11 + 7 + 3 unequal charges on the sphere S² with the logarithmic repulsion −ln r

21 classical particles lie on the unit sphere in ℝ³: 11 of kind A with charge q = 1, 7 of kind B with charge q = 3 and 3 of kind C with charge q = 4. A pair at chord distance r has the energy qq′ times −ln r. Enclose the lowest total energy E₀.

Bounds are rounded outwards (lower ones down, upper ones up). Unless stated otherwise, gaps come from the printed bounds.

With t = x·y = 1 − r²/2, two unit charges have f(t) = −½ ln(2 − 2t). The zonal polynomials of S² are P₁ = t, P₂ = (3t² − 1)/2, P₃ = (5t³ − 3t)/2, P₄ = (35t⁴ − 30t² + 3)/8, … By the addition theorem, Σ_ij z_i z_j P_k(t_ij) ≥ 0 for any weights z.

First take z = q. Then any h = Σ c_k P_k ≤ f with c₁, c₂, … ≥ 0 gives E₀ ≥ [1936c₀ − 122h(1)]/2, as Σq = 44 and Σq² = 122. That is the Delsarte–Yudin problem for M = 968/61 ≈ 15.869 equal particles. If their low multipoles vanished, a particle's partners would have Σ t^j = M⟨t^j⟩ − 1, with the uniform average ⟨t^j⟩, that is −1, 4.2896, −1, 2.1738, −1, 1.267, … The best h of degree m touches f at the nodes t of their Gauss or Radau rule, with weights w, and proves 61 Σ w f. The table uses the unrounded t and w.
m | t (w) | f(t) | lower bound
1 | −0.067 (14.87) | −0.3791 | −343.9
2 | −1 (3.66), 0.237 (11.21) | −0.6931, −0.2112 | −299.2
3 | −0.617 (7.2), 0.449 (7.67) | −0.5870, −0.04865 | −280.48
4 | −1 (1.54), −0.376 (7.22), 0.532 (6.11) | −0.6931, −0.5060, 0.03354 | −275.52
5 | −0.824 (3.47), −0.185 (6.15), 0.573 (5.24) | −0.6471, −0.4315, 0.07838 | −273.99

A single h touches f at the same t for all pairs, whatever their charges. Instead give pairs of the kinds a and b their own h_ab = c_ab + Σ G_k[a, b] P_k ≤ f. If the matrices G_k are positive semidefinite, each multipole term T_k = ½ Σ_ij q_i q_j G_k[a_i, a_j] P_k(t_ij) is nonnegative, and E is a constant plus Σ_pairs qq′(f − h_ab) + Σ T_k. A certificate of degree 3, checked in interval arithmetic, is
h_AA = −0.24545 + 0.6494 P₁ + 0.2561 P₂ + 0.1191 P₃
h_AB = −0.24612 + 0.628 P₁ + 0.2329 P₂ + 0.0889 P₃
h_AC = −0.2478 + 0.6172 P₁ + 0.2207 P₂ + 0.0768 P₃
h_BB = −0.24977 + 0.6075 P₁ + 0.2119 P₂ + 0.0668 P₃
h_BC = −0.25252 + 0.5969 P₁ + 0.2008 P₂ + 0.0578 P₃
h_CC = −0.25564 + 0.5867 P₁ + 0.1903 P₂ + 0.0501 P₃
The G_k pass an exact positivity test, with determinants 1.2×10⁻⁸, 4.7×10⁻¹⁰, 3.6×10⁻⁹. The constant is qq′c_ab for each pair, less ½q² Σ_k G_k[a, a] for each particle:
E₀ ≥ 55 × (−0.24545) + 231 × (−0.24612) + 132 × (−0.2478) + 189 × (−0.24977) + 252 × (−0.25252) + 48 × (−0.25564) − 5.5 × 1.0246 − 31.5 × 0.8862 − 24 × 0.8271 = −279.57636.

Semidefinite programs give the best certificates. The middle columns are the dual optimum's nearest shell with at least 0.05 partners, as t (partners), and are uncertified.
degree | A around A | A around B | A around C | B around B | B around C | C around C | lower bound | seconds
1 | 0.019 (10) | −0.029 (11) | −0.055 (11) | −0.079 (6) | −0.106 (7) | −0.134 (2) | −343.6 | 0.07
2 | 0.358 (8.38) | 0.291 (8.07) | 0.254 (7.77) | 0.218 (4.84) | 0.178 (4.89) | 0.137 (2) | −298.6 | 0.1
3 | 0.602 (6.47) | 0.515 (5.56) | 0.465 (4.15) | 0.421 (2.69) | 0.366 (4.66) | 0.31 (0.83) | −279.55 | 0.1
5 | 0.787 (4.5) | 0.662 (2.4) | 0.578 (4.08) | 0.527 (3.25) | 0.443 (2.1) | 0.359 (1.71) | −272.14 | 0.2
8 | 0.84 (1.91) | 0.692 (3.35) | 0.637 (3.4) | 0.513 (2.29) | 0.446 (2.73) | 0.377 (0.95) | −271.271 | 0.5
13 | 0.842 (1.55) | 0.704 (3.18) | 0.642 (3.69) | 0.532 (1.91) | 0.459 (2.75) | 0.381 (0.46) | −271.0998 | 0.8
22 | 0.842 (1.55) | 0.704 (3.18) | 0.642 (3.68) | 0.532 (1.93) | 0.459 (2.71) | 0.381 (0.5) | −271.0996 | 1.9

The best of 800 numerical descents (point group C1) has its nearest pairs in these ranges (up to four in a row).
pairs | t (partners) | energy of all such pairs
A around A | 0.87 to 0.82 (2), 0.58 to 0.36 (2), 0.28 to 0.16 (0.91), 0.06 to −0.13 (2.36) | −8.1814
A around B | 0.74 to 0.63 (2.57), 0.36 to 0.21 (0.86), 0.12 to 0.003 (0.71), −0.09 to −0.36 (2.86) | −74.1962
A around C | 0.67 to 0.61 (3.67), 0.27 to 0.1 (2.67), −0.13 (0.33), −0.23 to −0.32 (2.33) | −29.2496
B around B | 0.57 to 0.49 (2.57), 0.05 to −0.02 (0.86), −0.24 (0.29), −0.31 to −0.33 (0.57) | −52.0564
B around C | 0.49 to 0.44 (2.33), 0.01 to −0.1 (1.67), −0.3 to −0.33 (0.67), −0.4 to −0.43 (0.67) | −86.4761
C around C | 0.42 (0.67), −0.57 (0.67), −0.87 (0.67) | −20.8628
So −271.0996 ≤ E₀ ≤ −271.0225. Relative to the correlation energy (the 95.84 saved over random positions), the gap is 3.1% with a single h of degree 5, and with matrices 76% at degree 1, 29% at 2, 8.9% at 3, 1.2% at 5, 0.26% at 8, 0.081% at 13 and 0.080% at 22.

From unrounded values, the last gap comes from f − h on AB pairs (16%), T₇ (8%), T₁₀ (8%), f − h on AC pairs (7%) and other terms, each no larger (61% in all). In the degree-22 certificate, the top eigenvectors of G₁, G₂, …, times the charges, weight a C 3.72, 3.19, 2.46, 1.59, 0.67, −0.21, −0.94 times as much as an A, against the charge ratio 4.